Three-index conditions on a few orbitals: MgAsH, (6e, 7o)

The model geometry is Cs, with these bond lengths in Å: Mg–As 2.40; As–H 1.55. Angle: H–As–Mg 81°. H is the Coulomb Hamiltonian of 6 electrons in the 7 natural orbitals of a ¹A′ CASSCF/cc-pVDZ solution, with 20 inner orbitals (15 a′, 5 a″) kept full. This finite model is defined by its integrals in double precision, and its lower bounds say nothing about the continuum.

Orbitals (Cs labels; main atomic weights; outer means beyond the valence shells):
1 (a′): σ(As–H); As 4p 52%, H 1s 45%
2 (a″): As 4pπ
3 (a′): σ(Mg–As); As 4p 46%, Mg 3s 42%
4 (a′): σ*(Mg–As); As 4p 48%, Mg 3s 43%
5 (a″): Mg 3pπ
6 (a′): σ*(As–H); H 1s 45%, As 4p 45%
7 (a′): partly outer

The determinant Φ with occupations |2220000⟩ lies at −2434.3044 hartree. E is H's lowest singlet eigenvalue, in millihartree (mEh) from there, and −E will be called the correlation energy. On which orbitals must T1 and T2′ be imposed to mend the DQG lower bound?

Energy bounds are rounded outwards (lower ones down, upper ones up). The gaps and percentages that follow come from the printed numbers.

⟨H⟩ is linear in the one- and two-electron density matrices (the moments), so its minimum under conditions that every state obeys is a lower bound, here certified in interval arithmetic. The minimizing moments are called the optimum. With annihilators a, occupations n = a†a and their total N, ⟨B†B⟩ ≥ 0 for any linear combination B of monomials aa (D), a†a† (Q) or a†a (G). For aaa (T1) or a†aa (T2), the three-electron terms cancel in ⟨B†B + BB†⟩ ≥ 0. T2′ is ⟨B†B + CC†⟩ ≥ 0, where C is of type a†aa and B adds single annihilators to it. The moments are spin-invariant, and obey the sum rules ⟨X(N − 6)⟩ = ⟨XS_z⟩ = 0 for X = 1 or a†a.

Full CI (260 ¹A′ functions) gives a state Ψ with the leading weights |2220000⟩ 0.891, |2202000⟩ 0.045, |2111100⟩ 0.021, |0220020⟩ 0.012, |2020200⟩ 0.0077, |2200200⟩ 0.0033 and occupations 1.958, 1.950, 1.866, 0.127, 0.051, 0.034, 0.014. Ψ proves E ≤ −73.983 and is numerically exact, so a lower bound's gap to that is its own slack. DQG gives E ≥ −84.74 in 0.2 s, a gap of 10.757 mEh, or 15% of the correlation energy.

Restricted to k orbitals, T1 and T2′ are matrices with one row for each operator, or k(2k² − k + 1) spin-adapted rows. The DQG optimum, with (uncertified) occupations 1.952, 1.916, 1.854, 0.152, 0.064, 0.040, 0.022, violates them by over 10⁻⁵ on 9 of the 21 pairs, 33 of the 35 triples and 35 of the 35 quadruples of orbitals. An eigenvalue is the least value of a condition's mean square over B with coefficients of norm 1. Each line below adds the conditions on one of the most violated sets to DQG, or on all sets of a size at once, as separate matrices.
orbitals | rows | lowest eigenvalue | E ≥ | DQG gap closed
{1,5} | 14 | −0.0070 | −84.62 | 1.1%
{2,7} | 14 | −0.0031 | −84.71 | 0.3%
{1,5,6} | 48 | −0.0095 | −84.18 | 5.2%
{1,4,5} | 48 | −0.0082 | −84.57 | 1.6%
{1,3,5} | 48 | −0.0073 | −84.61 | 1.2%
{2,3,4,5} | 116 | −0.013 | −83.55 | 11%
{1,4,5,6} | 116 | −0.010 | −83.89 | 7.9%
{1,2,5,6} | 116 | −0.010 | −83.93 | 7.5%
{1,3,5,6} | 116 | −0.0099 | −83.95 | 7.3%
all pairs | 294 | – | −84.45 | 2.7%
all triples | 1680 | – | −83.21 | 14%
all quadruples | 4060 | – | −80.27 | 42%

Now grow the best of those quadruples, 2 [As 4pπ], 3 [σ(Mg–As)], 4 [σ*(Mg–As)] and 5 [Mg 3pπ], by adding each time the orbital that exposes the lowest eigenvalue. The DQG optimum violates T1 on the set. Take B₁ = a₅↓a₅↑a₃↑ and B₂ = a₄↓a₄↑a₃↑ (braces are anticommutators).
rounded mean of | Ψ | DQG
{B₁†, B₁} = n₃↑n₅↑n₅↓ + (1−n₃↑)(1−n₅↑)(1−n₅↓) = 1 − n₃↑ − n₅↑ − n₅↓ + n₃↑n₅↑ + n₃↑n₅↓ + n₅↑n₅↓ | 0.059 | 0.060
{B₂†, B₂} = n₃↑n₄↑n₄↓ + (1−n₃↑)(1−n₄↑)(1−n₄↓) | 0.008 | 0.000
{B₁†, B₂} = [n₃↑ + (1−n₃↑)]a†₅↑a†₅↓a₄↓a₄↑ = a†₅↑a†₅↓a₄↓a₄↑ | 0.017 | 0.020
In the last column B₂ has a mean square of about zero, which by Cauchy–Schwarz leaves no room for such a cross term. For B = B₁ − 2B₂, ⟨B†B + BB†⟩ = 0.060 + 4×0.000 − 4×0.020 = −0.020, against 0.023 in Ψ.
The DQG optimum violates T2′ on the set. Take B₁ = a†₅↓a₄↑a₂↑ and B₂ = a†₄↓a₅↑a₂↑.
rounded mean of | Ψ | DQG
{B₁†, B₁} = n₂↑n₄↑(1−n₅↓) + (1−n₂↑)(1−n₄↑)n₅↓ = n₅↓ + n₂↑n₄↑ − n₂↑n₅↓ − n₄↑n₅↓ | 0.057 | 0.070
{B₂†, B₂} = n₂↑(1−n₄↓)n₅↑ + (1−n₂↑)n₄↓(1−n₅↑) | 0.006 | −0.001
{B₁†, B₂} = −[n₂↑ + (1−n₂↑)]a†₄↑a†₄↓a₅↓a₅↑ = −a†₄↑a†₄↓a₅↓a₅↑ | −0.017 | −0.020
The last column's −0.001 for B₂ is already impossible, and the cross term makes it worse. For B = B₁ + 3B₂, ⟨B†B + BB†⟩ = 0.070 − 9×0.001 − 6×0.020 = −0.059, against 0.009 in Ψ. With 116 rows on {2,3,4,5} (0.2 s), E ≥ −83.55: 11% of the DQG gap is closed.

Adding orbital 1, 6 or 7 would expose an eigenvalue of −0.0088, −0.012 or −0.0050, so 6 [σ*(As–H)] is next. The previous optimum violates T1 on the enlarged set. Take B₁ = a₆↑a₅↑a₂↑, B₂ = a₆↑a₄↑a₃↑ and B₃ = a₅↑a₄↑a₂↑.
rounded mean of | Ψ | optimum
{B₁†, B₁} = n₂↑n₅↑n₆↑ + (1−n₂↑)(1−n₅↑)(1−n₆↑) = 1 − n₂↑ − n₅↑ − n₆↑ + n₂↑n₅↑ + n₂↑n₆↑ + n₅↑n₆↑ | 0.0040 | 0.0078
{B₂†, B₂} = n₃↑n₄↑n₆↑ + (1−n₃↑)(1−n₄↑)(1−n₆↑) | 0.0070 | 0.0059
{B₃†, B₃} = n₂↑n₄↑n₅↑ + (1−n₂↑)(1−n₄↑)(1−n₅↑) | 0.0006 | 0.0019
{B₁†, B₂} = [n₆↑ + (1−n₆↑)]a†₂↑a†₅↑a₄↑a₃↑ = a†₂↑a†₅↑a₄↑a₃↑ | −0.0043 | −0.0039
{B₁†, B₃} = −[n₂↑n₅↑ − (1−n₂↑)(1−n₅↑)]a†₆↑a₄↑ = (1 − n₂↑ − n₅↑)a†₆↑a₄↑ | −0.0003 | 0.0023
{B₂†, B₃} = [n₄↑ + (1−n₄↑)]a†₃↑a†₆↑a₅↑a₂↑ = a†₃↑a†₆↑a₅↑a₂↑ | 0.0008 | 0.0033
For B = B₁ + B₂ − B₃, the last column gives ⟨B†B + BB†⟩ = 0.0078 + 0.0059 + 0.0019 − 2×0.0039 − 2×0.0023 − 2×0.0033 = −0.0034, against 0.0020 in Ψ.
The previous optimum violates T2′ on the enlarged set. Take B₁ = a†₃↑a₆↑a₅↑ and B₂ = a†₆↓a₆↑a₂↓.
rounded mean of | Ψ | optimum
{B₁†, B₁} = (1−n₃↑)n₅↑n₆↑ + n₃↑(1−n₅↑)(1−n₆↑) = n₃↑ − n₃↑n₅↑ − n₃↑n₆↑ + n₅↑n₆↑ | 0.9023 | 0.9044
{B₂†, B₂} = n₂↓n₆↑(1−n₆↓) + (1−n₂↓)(1−n₆↑)n₆↓ | 0.0027 | 0.0001
{B₁†, B₂} = −[n₆↑ + (1−n₆↑)]a†₅↑a†₆↓a₃↑a₂↓ = −a†₅↑a†₆↓a₃↑a₂↓ | 0.0118 | 0.0461
In the last column the cross term's size exceeds the Cauchy–Schwarz limit √(0.9044×0.0001) = 0.0095. For B = B₁ − 13B₂, ⟨B†B + BB†⟩ = 0.9044 + 169×0.0001 − 26×0.0461 = −0.2773, against 1.0518 in Ψ. With 230 rows on {2,3,4,5,6} (0.4 s), E ≥ −82.23: 23% of the DQG gap is closed.

Adding orbital 1 or 7 would expose an eigenvalue of −0.010 or −0.0066, so 1 [σ(As–H)] is next. The previous optimum violates T1 on the enlarged set. For B = a₆↑a₂↑a₁↑, {B†, B} = n₁↑n₂↑n₆↑ + (1−n₁↑)(1−n₂↑)(1−n₆↑) = 1 − n₁↑ − n₂↑ − n₆↑ + n₁↑n₂↑ + n₁↑n₆↑ + n₂↑n₆↑ has the mean 0.001 in Ψ, but −0.002 in that optimum.
The previous optimum violates T2′ on the enlarged set. Take B₁ = a†₅↓a₆↑a₁↓ and B₂ = a†₅↑a₆↑a₁↑.
rounded mean of | Ψ | optimum
{B₁†, B₁} = n₁↓(1−n₅↓)n₆↑ + (1−n₁↓)n₅↓(1−n₆↑) = n₅↓ − n₁↓n₅↓ + n₁↓n₆↑ − n₅↓n₆↑ | 0.0028 | 0.0010
{B₂†, B₂} = n₁↑(1−n₅↑)n₆↑ + (1−n₁↑)n₅↑(1−n₆↑) | 0.0017 | 0.0001
{B₁†, B₂} = −[n₆↑ + (1−n₆↑)]a†₁↓a†₅↑a₅↓a₁↑ = −a†₁↓a†₅↑a₅↓a₁↑ | −0.0004 | −0.0023
In the last column the cross term's size exceeds the Cauchy–Schwarz limit √(0.0010×0.0001) = 0.0003. For B = B₁ + B₂, ⟨B†B + BB†⟩ = 0.0010 + 0.0001 − 2×0.0023 = −0.0035, against 0.0037 in Ψ. With 402 rows on {1,2,3,4,5,6} (0.7 s), E ≥ −79.40: 50% of the DQG gap is closed.

Orbital 7 [partly outer] comes last. With 644 rows on {1,2,3,4,5,6,7} (2.1 s), E ≥ −74.395: 96% of the DQG gap is closed, and 0.412 mEh (0.56% of the correlation energy) is left.

Leaving one orbital out loses part of the full gain, from DQG to T1 and T2′ on all orbitals:
orbital | occupation in Ψ | E ≥ | share of the full gain lost
1 [σ(As–H)] | 1.958 | −80.02 | 54%
2 [As 4pπ] | 1.950 | −78.92 | 44%
3 [σ(Mg–As)] | 1.866 | −80.50 | 59%
4 [σ*(Mg–As)] | 0.127 | −79.17 | 46%
5 [Mg 3pπ] | 0.051 | −79.27 | 47%
6 [σ*(As–H)] | 0.034 | −80.65 | 60%
7 [partly outer] | 0.014 | −79.40 | 48%

So 6 of the 7 orbitals, with 62% of the rows, bring 52% of what all 7 gain.